Magnetization steps of spins 5/2 on a pair of butterflies linked at the wing tips

All 8 sites have spin s = 5/2. H = Σ J Sᵢ·Sⱼ over 12 bonds:
J = 1 on 1–2, 1–3, 1–4, 2–3, 2–4, 3–7, 4–8, 5–6, 5–7, 5–8, 6–7, 6–8
Bound the lowest energy E(S) of each total spin. With M the total Sᶻ, which M are provably the ground state's in H − hM?

Bounds on E(S) are rounded outwards (lower ones down, upper ones up), and the largest ε is rounded up. Gaps, steps and percentages come from the printed numbers.

The polarized state has E(20) = 12×6.25 = 75. A magnon Σ uᵢS⁻ᵢ lowers this by ε if εuᵢ = Σⱼ J sⱼ(uᵢ − uⱼ). Here Σⱼ J sⱼ is 7.5 on every site, which leads to ε(ε − 5)(ε − 10)⁴(ε² − 15ε + 25) = 0. The largest ε is the top root of ε² − 15ε + 25, just under 13.0902. With each spin split into 2s spins 1/2, magnons are bosons whose hard cores and SᶻSᶻ repulsion (J > 0) only raise the energy, so E(20 − k) ≥ 75 − 13.0902k, and ε is the saturation field.

For S = 9, split H − 6.5M into solvable pieces, whose minima add up to a lower bound. S(A) sums the spins on the sites A, and a ⊗ b → c gives the sizes of two spins and of their sum. M′ is a piece's own M:
  S₃·S₇ − 2M′ is least at 5/2 ⊗ 5/2 → 1: −7.75 − 2×1 = −9.75; likewise S₄·S₈
  0.25 S(1,2,3)² − 2M′ is least at spin 7/2: 0.25×15.75 − 2×(7/2) = −3.0625; likewise S(1,2,4)², S(5,6,7)² and S(5,6,8)²
  0.5 S(1,2)·S(3,4) − 2.5M′ is least at 5 ⊗ 5 → 4: 0.5×(−20) − 2.5×4 = −20; likewise S(5,6)·S(7,8)
Bonds in several pieces get their full J: 2×0.5 = 1 on 1–2, 1–3 (and bonds equivalent by symmetry). The pieces' fields total 2.5 + 2×2 = 6.5 on every site. Subtract the squares' s(s+1) terms, 26.25. The sum is −2×9.75 − 4×3.0625 − 2×20 − 26.25 = −98, so at M = S, E(S) ≥ −98 + 6.5S.

A moment bound minimizes ⟨H⟩ requiring only ⟨O†O⟩ ≥ 0 for spin polynomials O of a given degree (at degree 3, scalars and vectors on connected sites), and that S² acts as S(S+1) in the moments used. From degree 2 it also uses two facts about a sector's lowest state: ⟨[H, Sᵢ·Sⱼ×Sₖ]⟩ = 0, and ⟨[O, [H, O]]⟩ ≥ 0 for O = Σ c Sᵢ·Sⱼ. At S = 9 the sizes are 7 (<0.1 s), 67 (<0.1 s) and 227 (0.2 s) moments. Certified bounds on E(S), with the pieces retuned for each S:
S | multiplets | magnons ≥ | pieces ≥ | degree 1 ≥ | degree 2 ≥ | degree 3 ≥ | trial ≤
19 | 7 | 61.90 | 61.66 | 46.38 | 61.75 | 61.90 | 61.91
18 | 28 | 48.81 | 48.33 | 34.10 | 49.19 | 49.44 | 49.46
17 | 84 | 35.72 | 35.46 | 22.52 | 37.32 | 37.64 | 37.66
16 | 210 | 22.63 | 23.92 | 11.64 | 26.15 | 26.50 | 26.53
15 | 462 | 9.54 | 12.84 | 1.45 | 15.67 | 16.04 | 16.08
14 | 916 | −3.55 | 2.00 | −8.04 | 5.89 | 6.27 | 6.32
13 | 1660 | −16.64 | −7.28 | −16.83 | −3.18 | −2.80 | −2.75
12 | 2779 | −29.73 | −16.46 | −24.91 | −11.54 | −11.18 | −11.13
11 | 4333 | −42.82 | −25.00 | −32.30 | −19.20 | −18.86 | −18.80
10 | 6328 | −55.91 | −32.50 | −38.98 | −26.14 | −25.82 | −25.77
9 | 8680 | −69.00 | −39.50 | −44.97 | −32.37 | −32.07 | −32.02
8 | 11,200 | −82.09 | −46.00 | −50.27 | −37.89 | −37.62 | −37.57
7 | 13,600 | −95.18 | −51.50 | −54.88 | −42.69 | −42.45 | −42.41
6 | 15,520 | −108.27 | −57.00 | −58.84 | −46.80 | −46.58 | −46.54
5 | 16,576 | −121.36 | −61.00 | −62.15 | −50.22 | −50.03 | −50.00
4 | 16,429 | −134.45 | −65.00 | −64.84 | −52.98 | −52.82 | −52.79
3 | 14,875 | −147.54 | −66.88 | −66.94 | −55.11 | −54.98 | −54.95
2 | 11,900 | −160.63 | −68.00 | −68.49 | −56.66 | −56.56 | −56.51
1 | 7700 | −173.72 | −68.00 | −69.50 | −57.67 | −57.61 | −57.53
0 | 2666 | −186.81 | −68.00 | −70.01 | −58.17 | −58.12 | −58.03

Relative to the spectrum's width, about 75 + 58.03 = 133.03, the worst gaps to the trial energies are 96.8% for magnons (at S = 0), 9.2% for pieces (at S = 4), 12% for degree 1 (at S = 19), 0.32% for degree 2 (at S = 13) and 0.068% for degree 3 (at S = 0).

M = S is lowest wherever its trial energy − hS is below the lower bound − hS′ of every other spin S′. That proves these steps below saturation:
  M = 0 between h = 0 and −57.61 + 58.03 = 0.42
  M = 1 between h = −57.53 + 58.12 = 0.59 and −56.56 + 57.53 = 0.97
  M = 2 between h = −56.51 + 57.61 = 1.1 and −54.98 + 56.51 = 1.53
  M = 3 between h = −54.95 + 56.56 = 1.61 and −52.82 + 54.95 = 2.13
  M = 4 between h = −52.79 + 54.98 = 2.19 and −50.03 + 52.79 = 2.76
  M = 5 between h = −50 + 52.82 = 2.82 and −46.58 + 50 = 3.42
  M = 6 between h = −46.54 + 50.03 = 3.49 and −42.45 + 46.54 = 4.09
  M = 7 between h = −42.41 + 46.58 = 4.17 and −37.62 + 42.41 = 4.79
  M = 8 between h = −37.57 + 42.45 = 4.88 and −32.07 + 37.57 = 5.5
  M = 9 between h = −32.02 + 37.62 = 5.6 and −25.82 + 32.02 = 6.2
  M = 10 between h = −25.77 + 32.07 = 6.3 and −18.86 + 25.77 = 6.91
  M = 11 between h = −18.8 + 25.82 = 7.02 and −11.18 + 18.8 = 7.62
  M = 12 between h = −11.13 + 18.86 = 7.73 and −2.8 + 11.13 = 8.33
  M = 13 between h = −2.75 + 11.18 = 8.43 and 6.27 + 2.75 = 9.02
  M = 14 between h = 6.32 + 2.8 = 9.12 and 16.04 − 6.32 = 9.72
  M = 15 between h = 16.08 − 6.27 = 9.81 and 26.5 − 16.08 = 10.42
  M = 16 between h = 26.53 − 16.04 = 10.49 and 37.64 − 26.53 = 11.11
  M = 17 between h = 37.66 − 26.5 = 11.16 and 49.44 − 37.66 = 11.78
  M = 18 between h = 49.46 − 37.64 = 11.82 and 61.9 − 49.46 = 12.44
  M = 19 between h = 61.91 − 49.44 = 12.47 and 75 − 61.91 = 13.09
The widest of these, at 7/20 of the full M, spans 4.7% of the saturation field.